Boundary terms in a cluster bound for the attractive Hubbard model on the chain at n = 1

Spin-½ electrons move on an infinite one-dimensional lattice. The bonds are j–(j+1). Each site has two bonds.

  H = −Σ_bonds t T_ij + Σ_sites (U/2) q_i²,

with T_ij = Σ_σ (c†_iσ c_jσ + h.c.) and q_i = n_i − 1. Here t = 1 and U = −6. There is n = 1 electron per site, and e is the ground-state energy per site.

Take 5 consecutive sites, numbered 1 to 5. Which equalities between the means of equivalent operators raise its lower bound on e most, starting from equal weights?

Bounds are rounded outwards (lower ones down, upper ones up). Gaps and percentages come from the printed numbers.

Averaging a ground state over the lattice's symmetries keeps its energy and gives equivalent terms equal means. So if a cluster operator h has the same total coefficient, for each type of term, as one cell of H, then e = ⟨h⟩, which is at least the lowest level λ of h over all sectors of particle number and Sᶻ. Particle–hole symmetry makes a chemical potential unnecessary. A cluster's means refer to the lowest state of h, or to a mixture if there are several. The cluster has the bonds 12 23 34 45. Equal weights give
  h = −0.25(T_12 + T_23 + T_34 + T_45) − 0.6(q_1² + q_2² + q_3² + q_4² + q_5²),
and e ≥ −3.5292. The largest sector has 100 states. Some of the means that should agree are (uncertified)
  q_1² 0.898, q_2² 0.838, q_3² 0.857;
  T_12 1.060, T_23 0.804.

Upper bounds come from trial states. Uncorrelated sites, filled at random so as to minimize just the on-site terms, have energy −3. A BCS state (on-site pair amplitudes up to 0.45) gives e ≤ −3.3240. Matrix-product states of bond dimension 16, 40 and 100 give e ≤ −3.4194, −3.4199 and −3.4200. A gap is the distance from a lower bound to −3.4200, relative to the energy −3 + 3.4200 = 0.4200 gained over the uncorrelated sites.

If operators F and G are equivalent in the lattice, a multiple of F − G may be added to h, and the best one forces ⟨F⟩ = ⟨G⟩. Below, operators are averaged over the permutations generated by (1 5)(2 4). We write P_ij = c†_i↑ c†_i↓ c_j↓ c_j↑ + h.c., X_ij = Σ_σ (c†_iσ c_jσ + h.c.)(n_i,−σ − ½), Y_ij = Σ_σ (c†_iσ c_jσ + h.c.)(n_i,−σ − n_j,−σ)² and R_kij = c†_k↑ c†_k↓ (c_i↓ c_j↑ + c_j↓ c_i↑) + h.c. For the five types of operator whose means disagree most, among simple ones on up to three orbitals, imposing just the most violated relation gives
  Y_12 − Y_23, with mean 0.297: e ≥ −3.5208;
  T_12 − T_23, with mean 0.256: e ≥ −3.5230;
  q_2 q_3 − q_1 q_2, with mean 0.253: e ≥ −3.5188;
  P_12 − P_23, with mean 0.253: e ≥ −3.5172;
  q_3² T_12 − q_2² T_34, with mean 0.248: e ≥ −3.5237.
Each step below makes such trials and keeps the best, reoptimizing all coefficients.
step | F | G | ⟨F⟩, ⟨G⟩ before | both after | lower bound | its rise as a share of the starting gap
1 | P_12 | P_23 | 0.648, 0.395 | 0.494 | −3.5172 | 11%
2 | q_1² q_2² | q_2² q_3² | 0.831, 0.765 | 0.803 | −3.4663 | 47%
3 | q_3² T_12 | q_2² T_34 | 0.890, 0.602 | 0.719 | −3.4513 | 14%
4 | q_1² T_23 | q_3² T_12 | 0.755, 0.719 | 0.725 | −3.4481 | 2.9%
5 | R_213 | R_324 | 0.258, 0.218 | 0.245 | −3.4473 | 0.7%
6 | X_24 | X_13 | −0.023, −0.028 | −0.027 | −3.4468 | 0.5%
7 | q_2 q_3 | q_1 q_2 | −0.501, −0.530 | −0.509 | −3.4464 | 0.4%
8 | q_1² q_3² | q_2² q_4² | 0.762, 0.758 | 0.761 | −3.4460 | 0.4%
9 | q_1 T_24 | q_2 T_35 | 0.167, 0.164 | 0.166 | −3.4460 | 0%

At step 2 the largest mismatch, 0.080 between Y_12 and Y_23, would have gained 0.0011, against 0.0509 for the one kept. Steps 1, 2, 3, 4, 5, 6, 7, 8 and 9 bring in operators that h did not contain. Rounded to three decimals, the final certificate adds to h
  0.059(P_12 − P_23) + 0.804(q_1² q_2² − q_2² q_3²) + 0.214(q_3² T_12 − q_2² T_34) + 0.171(q_1² T_23 − q_3² T_12) + 0.05(R_213 − R_324) + 0.191(X_24 − X_13) + 0.024(q_2 q_3 − q_1 q_2) + 0.217(q_1² q_3² − q_2² q_4²) + 0.003(q_1 T_24 − q_2 T_35).
With 0, 1, 2, … electrons the lowest levels are about −3.00, −2.98, −3.35, −3.34, −3.446, −3.446, −3.446, −3.34, −3.35, −2.98, −3.00. The proved minimum gives e ≥ −3.4460.

Optimizing the weights of H's terms imposes 3 relations and gives −3.4479. Whole families, with S_i the spin at i and S_ij = ½ c†_i σ c_j + h.c. (σ being the Pauli matrices), add to that:
family | more relations | lower bound | share of that gap closed
+ X_ij | 2 | −3.4463 | 5.7%
+ q_k² T_ij | 4 | −3.4470 | 3.2%
+ q_k² S_i·S_j | 6 | −3.4471 | 2.9%
+ P_ij | 2 | −3.4473 | 2.2%
+ S_i·S_j | 2 | −3.4473 | 2.2%
+ q_i q_j | 2 | −3.4474 | 1.8%
+ S_k·S_ij | 2 | −3.4475 | 1.4%
+ R_kij | 2 | −3.4475 | 1.4%
+ q_k T_ij | 2 | −3.4476 | 1.1%
+ q_i² q_j² | 2 | −3.4476 | 1.1%
+ Y_ij | 1 | −3.4478 | 0.4%
+ the families on up to two orbitals together | 11 | −3.4460 | 6.8%
+ the families on up to three orbitals together | 27 | −3.4453 | 9.3%
The first eight families' largest mismatches at the optimized weights are X_24 −0.023 against X_13 −0.035; q_2² T_45 0.719 against q_1² T_34 0.710; q_1² S_3·S_4 −0.037 against q_2² S_4·S_5 −0.039; P_23 0.520 against P_12 0.487; S_2·S_3 −0.044 against S_1·S_2 −0.046; q_1 q_2 −0.487 against q_2 q_3 −0.520; S_2·S_13 −0.093 against S_3·S_24 −0.095; R_124 −0.161 against R_235 −0.183.
The last row took 0.6 s from a warm start, and the nine chosen relations reach 99.2% of its gain over their starting point.

The gap 0.0253 of the best bound splits among the terms of H by the difference of their uncertified means:
term | coefficient per site | mean in the bound | in the best trial state | part of the gap
q_i² | −3 | 0.87057 | 0.88365 | −0.039
T_ij | −1 | 0.83358 | 0.76911 | 0.064

Result: −3.4453 ≤ e ≤ −3.4200, a gap of 6.0%. The lower bound comes from adding the families on up to three orbitals together, by a separate certificate that is not shown. The best mean-field energy found, −3.3240, is too high by 0.0960 to 0.1213.